Weighted clusters for the spin-1/2 XY model on the J₁–J₂ body-centred cubic lattice, J = (1, −0.6), Δ = 0

Spins 1/2 sit on the infinite J₁–J₂ body-centred cubic lattice. Its 3D cell has one site (A), and A(1,0,0) is A shifted by (1,0,0) cells. Each cell's seven bonds form two symmetry classes:
class 1, J₁ = 1: A–A(1,0,0), A–A(0,1,0), A–A(0,0,1), A–A(1,1,1) (first neighbours, making a connected net)
class 2, J₂ = −0.6: A–A(1,1,0), A–A(1,0,1), A–A(0,1,1) (second neighbours, making separate nets)
H = Σ J (SˣᵢSˣⱼ + SʸᵢSʸⱼ + Δ SᶻᵢSᶻⱼ) counts each bond once, with Δ = 0 and ħ = 1. Bound the ground-state energy per site, e.

Bounds are rounded outwards (lower ones down, upper ones up). Gaps and percentages come from the printed numbers.

Let t₁, t₂ be the means of ⟨SˣSˣ + SʸSʸ⟩ over each class and z₁, z₂ those of ⟨SᶻSᶻ⟩ over each class. Then e = 4t₁ − 1.8 t₂. One bond splits by its total Sᶻ, with levels −0.5, 0.5, 0 in class 1; −0.3, 0.3, 0 in class 2. Term by term, e ≥ −4 × 0.5 − 3 × 0.3 = −2.9000.

Any state bounds e from above. These repeat a unit along the given cell vectors, perhaps with commuting or disjoint gates on top, so that interval arithmetic can evaluate them on the infinite lattice.
optimized unit | repeated by | e ≤
two unentangled spins | (1,1,0) (1,0,1) (0,1,1) | −1.45 + 10⁻⁶
two spins with 14 commuting gates exp(−iθSᶻSᶻ), one a bond, in local axes | (1,1,0) (1,0,1) (0,1,1) | −1.4870
one 16-site cluster | (2,2,0) (2,0,2) (0,2,2) | −1.4656
one 16-site cluster joined by four 4-site gates | (2,2,0) (2,0,2) (0,2,2) | −1.4746

For Anderson's cluster bound, spread one cell's total couplings, 4 for t₁, −1.8 for t₂, 0 for z₁ and 0 for z₂, over the matching terms in a cluster, to make an operator W. Averaged over its symmetry copies, ⟨W⟩ = e in the ground state, so e ≥ λ for its lowest eigenvalue λ. The weights can be tuned, and other terms added with weights that cancel over equivalent places, since neither changes that average. These are six of 50 clusters tried with tuned weights, each the best trade-off of bound and simplicity in its size range, except IV, picked as a weaker contrast:
I, a triangle with two of its 25 neighbours: A, A(1,0,0), A(0,0,−1), A(1,1,0), A(0,−1,−1)
II, a class-2 square with two of its 34 neighbours and one further site: A, A(1,1,0), A(1,0,−1), A(0,−1,−1), A(0,0,−1), A(1,0,0), A(−1,0,−2)
III, a triangle with six of its 25 neighbours: A, A(1,0,0), A(0,0,−1), A(1,1,0), A(0,−1,−1), A(0,1,0), A(0,−1,0), A(1,1,1), A(−1,−1,−1)
IV, A with eight of its 14 neighbours: A, A(1,0,0), A(−1,0,0), A(0,1,0), A(0,−1,0), A(0,0,1), A(0,0,−1), A(1,1,1), A(−1,−1,−1)
V, A with eleven of its 14 neighbours: A, A(−1,0,0), A(1,0,0), A(0,−1,0), A(0,0,−1), A(1,1,1), A(0,1,0), A(0,0,1), A(−1,−1,−1), A(−1,−1,0), A(−1,0,−1), A(0,1,1)
VI, a class-1 bond with twelve of its 20 neighbours: A, A(1,0,0), A(0,−1,0), A(0,0,−1), A(1,1,0), A(1,0,1), A(0,−1,−1), A(1,1,1), A(0,1,0), A(0,0,1), A(1,−1,0), A(1,0,−1), A(−1,−1,−1), A(2,1,1)

The table has certified lower bounds on e, with the number of free weights in brackets. The gap is from a row's best bound to the best trial state's energy, relative to that energy's magnitude, 1.4870.
cluster | sites | bonds by class | equal weights | tuned weights | added pair terms | added four-site terms | gap | seconds
I | 5 | 6+3 | −1.7513 | −1.7445 (4) | none free | −1.7443 (6) | 17% | 0.1
II | 7 | 8+6 | −1.6980 | −1.6679 (6) | none free | −1.6679 (16) | 12% | 0.5
III | 9 | 14+9 | −1.6429 | −1.6182 (12) | −1.6180 (16) | −1.6179 (182) | 8.8% | 5
IV | 9 | 8+12 | −1.6289 | none free | none free | none free | 9.5% | 0.5
V | 12 | 20+15 | −1.6173 | −1.5821 (18) | −1.5819 (32) | not run | 6.4% | 2
VI | 14 | 25+18 | −1.5960 | −1.5715 (10) | −1.5667 (18) | not run | 5.4% | 13
On VI, tuned weights close 22% of the gap from −1.5960 and added pair terms 4.4%.

Number the sites of III from 1 to 9. Each row's terms share its weight evenly.
for | terms | equal weight | mean in a ground state of that W | tuned weight
t₁ | 1–2, 1–3 | 4/7 | −0.277 | 1.22
t₁ | 1–6, 1–7, 1–8, 1–9 | 8/7 | −0.278 | 4.22
t₁ | 2–4, 2–5, 3–4, 3–5 | 8/7 | −0.281 | −0.35
t₁ | 4–6, 4–8, 5–7, 5–9 | 8/7 | −0.299 | −1.09
t₂ | 1–4, 1–5 | −0.4 | 0.267 | −1.95
t₂ | 2–3 | −0.2 | 0.275 | −0.51
t₂ | 2–7, 2–8, 3–6, 3–9 | −0.8 | 0.279 | −0.14
t₂ | 6–8, 7–9 | −0.4 | 0.296 | 0.8
z₁ | 1–2, 1–3 | 0 | −0.029 | 0.08
z₁ | 1–6, 1–7, 1–8, 1–9 | 0 | −0.034 | −1.81
z₁ | 2–4, 2–5, 3–4, 3–5 | 0 | −0.038 | 0.54
z₁ | 4–6, 4–8, 5–7, 5–9 | 0 | −0.051 | 1.19
z₂ | 1–4, 1–5 | 0 | −0.021 | −0.6
z₂ | 2–3 | 0 | −0.029 | −0.42
z₂ | 2–7, 2–8, 3–6, 3–9 | 0 | −0.035 | 0.14
z₂ | 6–8, 7–9 | 0 | −0.048 | 0.88
Equal weights let t₁ be −0.299 on 4–6 but −0.277 on the equivalent 1–2. Tuning gives these two terms the weights −0.27 and 0.61, and both means become −0.278 in a mixture of the tuned W's lowest states. For total Sᶻ = 1/2, 3/2, 5/2, 7/2, 9/2, W's lowest levels are −1.6183, −1.4981, −1.2441, −0.8121, 0.0000. With these rounded weights, interval Cholesky factorization proves W ≥ −1.6183, so e ≥ −1.6183. The table's −1.6182 comes from a separate certificate, with the weights tuned to seven decimals.

The best lower bound is the table's entry for VI with added pair terms, whose certificate isn't printed. So −1.5667 ≤ e ≤ −1.4870, which is 0.0370 to 0.1167 below the unentangled state's −1.45. Quantum Monte Carlo on 1000 sites at temperature 1/40 gives an uncertified −1.4909 ± 0.0006, 95% of the way from the lower bound to the upper.
uncertified mean | optimum of cluster VI | best trial state | difference × coefficient in e
t₁ | −0.2707 | −0.2580 | 0.0508
t₂ | 0.2689 | 0.2529 | 0.0288
z₁ | −0.0218 | −0.0126 | 0.0000
z₂ | −0.0197 | −0.0079 | 0.0000
The last column adds up to 0.0796, which differs from cluster VI's gap of 0.0797 owing to rounding.

Retuning cluster V, without added terms, at other values of Δ gives these bounds, beside its uncertified means:
Δ | e ≥ | t₁ | t₂ | z₁ | z₂
−0.6 | −1.5656 | −0.27 | 0.28 | −0.02 | −0.04
−0.4 | −1.5689 | −0.27 | 0.28 | −0.02 | −0.03
−0.2 | −1.5744 | −0.27 | 0.28 | −0.02 | −0.03
0.2 | −1.5922 | −0.27 | 0.27 | −0.02 | −0.02
0.4 | −1.6048 | −0.27 | 0.27 | −0.03 | −0.02
0.8 | −1.6406 | −0.27 | 0.25 | −0.04 | 0.001
Used as a trial state at another Δ, the original ground state has energy e + (4z₁ − 1.8 z₂)(Δ), which can't be below that row's bound. Since e ≤ −1.4870, Δ = 0.8 gives 4z₁ − 1.8 z₂ ≥ (−1.6406 + 1.4870)/0.8 ≥ −0.192 and Δ = −0.6 gives 4z₁ − 1.8 z₂ ≤ (−1.5656 + 1.4870)/(−0.6) ≤ 0.131.